Ground-state bootstrap of a triangle of quartic oscillators

On the whole of ℝ³, with ħ = 1, H = ½(p_x² + p_y² + p_z²) + V and
  V = (x² + y² + z²) + (x⁴ + y⁴ + z⁴) − (xy + xz + yz).
Bound the ground energy E₀ on both sides.

Bounds, including derived ones, are rounded outwards (lower ones down, upper ones up). Widths and growth factors come from the printed numbers, and keep two significant digits.

Expanded, V = x⁴ + y⁴ + z⁴ + x² − xy − xz + y² − yz + z². The ground state is invariant under (x, y, z) → (−x, −y, −z), (y, z) → (z, y) and (x, y) → (y, x). The partial derivatives of V are
  V_x = 4x³ + 2x − y − z
  V_y = 4y³ − x + 2y − z
  V_z = 4z³ − x − y + 2z
Stationarity, ⟨[H, O]⟩ = 0, gives
  O = xp_x: ⟨p_x²⟩ = 4⟨x⁴⟩ + 2⟨x²⟩ − ⟨xy⟩ − ⟨xz⟩
So E₀ = ⟨ε⟩, with ε = 3x⁴ + 3y⁴ + 3z⁴ + 2x² − 2xy − 2xz + 2y² − 2yz + 2z².

Every state has ⟨O†O⟩ ≥ 0, and the ground state also has ⟨O†[H, O]⟩ ≥ 0, as O cannot lower its energy. For O = ∂_x + W, with a polynomial W, these are ⟨P⟩ ≥ 0 and ⟨N⟩ ≥ 0, where
  P = xV_x + W² − W_x, N = ½V_xx − 2WV_x + 0.5|∇W|², and likewise in the other variables.

From below:
  O = ∂_x + 1.7x − 0.3y − 0.3z: P₁ = 4x⁴ + 4.89x² − 2.02xy − 2.02xz + 0.09y² + 0.18yz + 0.09z² − 1.7
  O = ∂_y − 0.3x + 1.7y − 0.3z: P₂ = 4y⁴ + 0.09x² − 2.02xy + 0.18xz + 4.89y² − 2.02yz + 0.09z² − 1.7
  O = ∂_z − 0.3x − 0.3y + 1.7z: P₃ = 4z⁴ + 0.09x² + 0.18xy − 2.02xz + 0.09y² − 2.02yz + 4.89z² − 1.7
  ε − 0.5P₁ − 0.5P₂ − 0.5P₃ = x⁴ + y⁴ + z⁴ − 0.535x² − 0.07xy − 0.07xz − 0.535y² − 0.07yz − 0.535z² + 2.55
This equals 2.26 + vᵀGv, where the positive pivots of G's Gaussian elimination show that it is a sum of squares:
  v = (z², yz, y², xz, xy, x², 1), G = [1, 0, −0.08, 0, 0.05, −0.08, −0.2675; 0, 0.16, 0, −0.05, −0.048, 0.05, −0.035; −0.08, 0, 1, 0.048, 0, −0.08, −0.2675; 0, −0.05, 0.048, 0.16, −0.05, 0, −0.035; 0.05, −0.048, 0, −0.05, 0.16, 0, −0.035; −0.08, 0.05, −0.08, 0, 0, 1, −0.2675; −0.2675, −0.035, −0.2675, −0.035, −0.035, −0.2675, 0.29], pivots ≈ 1.0, 0.16, 0.99, 0.14, 0.11, 0.96, 0.015
Hence E₀ ≥ 2.26.

From above:
  O = ∂_x + 2.7x: N₄ = −21.6x⁴ − 4.8x² + 5.4xy + 5.4xz + 4.645
  O = ∂_y + 2.7y: N₅ = −21.6y⁴ + 5.4xy − 4.8y² + 5.4yz + 4.645
  O = ∂_z + 2.7z: N₆ = −21.6z⁴ + 5.4xz + 5.4yz − 4.8z² + 4.645
  −ε − 0.2N₄ − 0.2N₅ − 0.2N₆ = 1.32x⁴ + 1.32y⁴ + 1.32z⁴ − 1.04x² − 0.16xy − 0.16xz − 1.04y² − 0.16yz − 1.04z² − 2.787
This equals −3.63 + vᵀGv:
  v = (z², yz, y², xz, xy, x², 1), G = [1.32, 0, −0.13, 0, 0.07, −0.13, −0.52; 0, 0.26, 0, −0.07, −0.072, 0.07, −0.08; −0.13, 0, 1.32, 0.072, 0, −0.13, −0.52; 0, −0.07, 0.072, 0.26, −0.07, 0, −0.08; 0.07, −0.072, 0, −0.07, 0.26, 0, −0.08; −0.13, 0.07, −0.13, 0, 0, 1.32, −0.52; −0.52, −0.08, −0.52, −0.08, −0.08, −0.52, 0.843], pivots ≈ 1.3, 0.26, 1.3, 0.24, 0.20, 1.3, 0.024
Hence E₀ ≤ 3.63.

Give weight 1 to x, y and z and weight 2 to each momentum. Both conditions, for all O up to a total weight, and stationarity, for products of two such O, form a semidefinite program in the moments. Its least and greatest ⟨H⟩ bound E₀, and its duals are checked exactly. The width between the bounds is relative to the zero-point energy, E₀ − min V ≈ 2.73.

constraints | free moments | lower | upper | width | seconds
⟨V⟩ with position moments only | 6 | −0.0001 | none | — | 0.04
weight 2, without ⟨O†[H, O]⟩ ≥ 0 | 6 | 2.32 | none | — | 0.04
weight 2 (13 operators) | 6 | 2.32 | 3.44 | 0.41 | 0.07
weight 3 (32 operators) | 15 | 2.7320 | 2.768 | 0.013 | 0.1
weight 4 (71 operators) | 29 | 2.7343986 | 2.73473 | 1.2×10⁻⁴ | 0.7
weight 5 (140 operators) | 54 | 2.73440799 | 2.73440831 | 1.2×10⁻⁷ | 4

Trial states give E₀ ≤ 2.779 (Hartree product) and E₀ ≤ 2.73440801 (24 oscillator states a variable). The bootstrap's upper bound passes the first at weight 3.

With constraints left out at weight 4, each bound's distance from the opposite end of the best interval, [2.73440799, 2.73440801], grows by the factor in brackets:

restriction | lower | upper
no product of two momenta | 2.734330 (×8.3) | 2.73480 (×1.2)
no O above weight 2 mixes variables | 2.73421 (×21) | 2.7356 (×3.7)
no O above weight 2 mixes three variables | 2.7343983 (×1.0) | 2.73474 (×1.0)
⟨O†[H, O]⟩ ≥ 0 only to weight 3, stationarity kept | 2.7320 (×260) | 2.768 (×100)
⟨O†O⟩ only to weight 3 | 2.7324 (×210) | 2.7423 (×25)

The same constraints bound other means. The further columns are uncertified.

mean of | certified at weight 4 | a loose optimum at weight 2, without ⟨O†[H, O]⟩ ≥ 0 | Hartree product state
x² | [0.24238, 0.24259] | 0.31 | 0.23
xy | [0.03225, 0.03238] | 0.068 | 0 within 10⁻⁴
x⁴ | [0.16367, 0.16379] | 0.097 | 0.15
p_x² | [1.07514, 1.07537] | 0.87 | 1.08

The covariance of x and y is in [0.03225, 0.03238], so they are correlated. O = x + 0.93y + 0.93z − 0.07x³ − 0.02x²y − 0.02x²z − 0.04xy² − 0.04xz² has zero mean, ⟨O[H, O]⟩ ≤ 1.2843 and ⟨O²⟩ ≥ 0.7895, so E₁ − E₀ ≤ 1.627 (diagonalization gives 1.620). The variance of x is at least 0.242, so the dipole sum rule makes its polarizability at least 4 × 0.242² ≥ 0.234.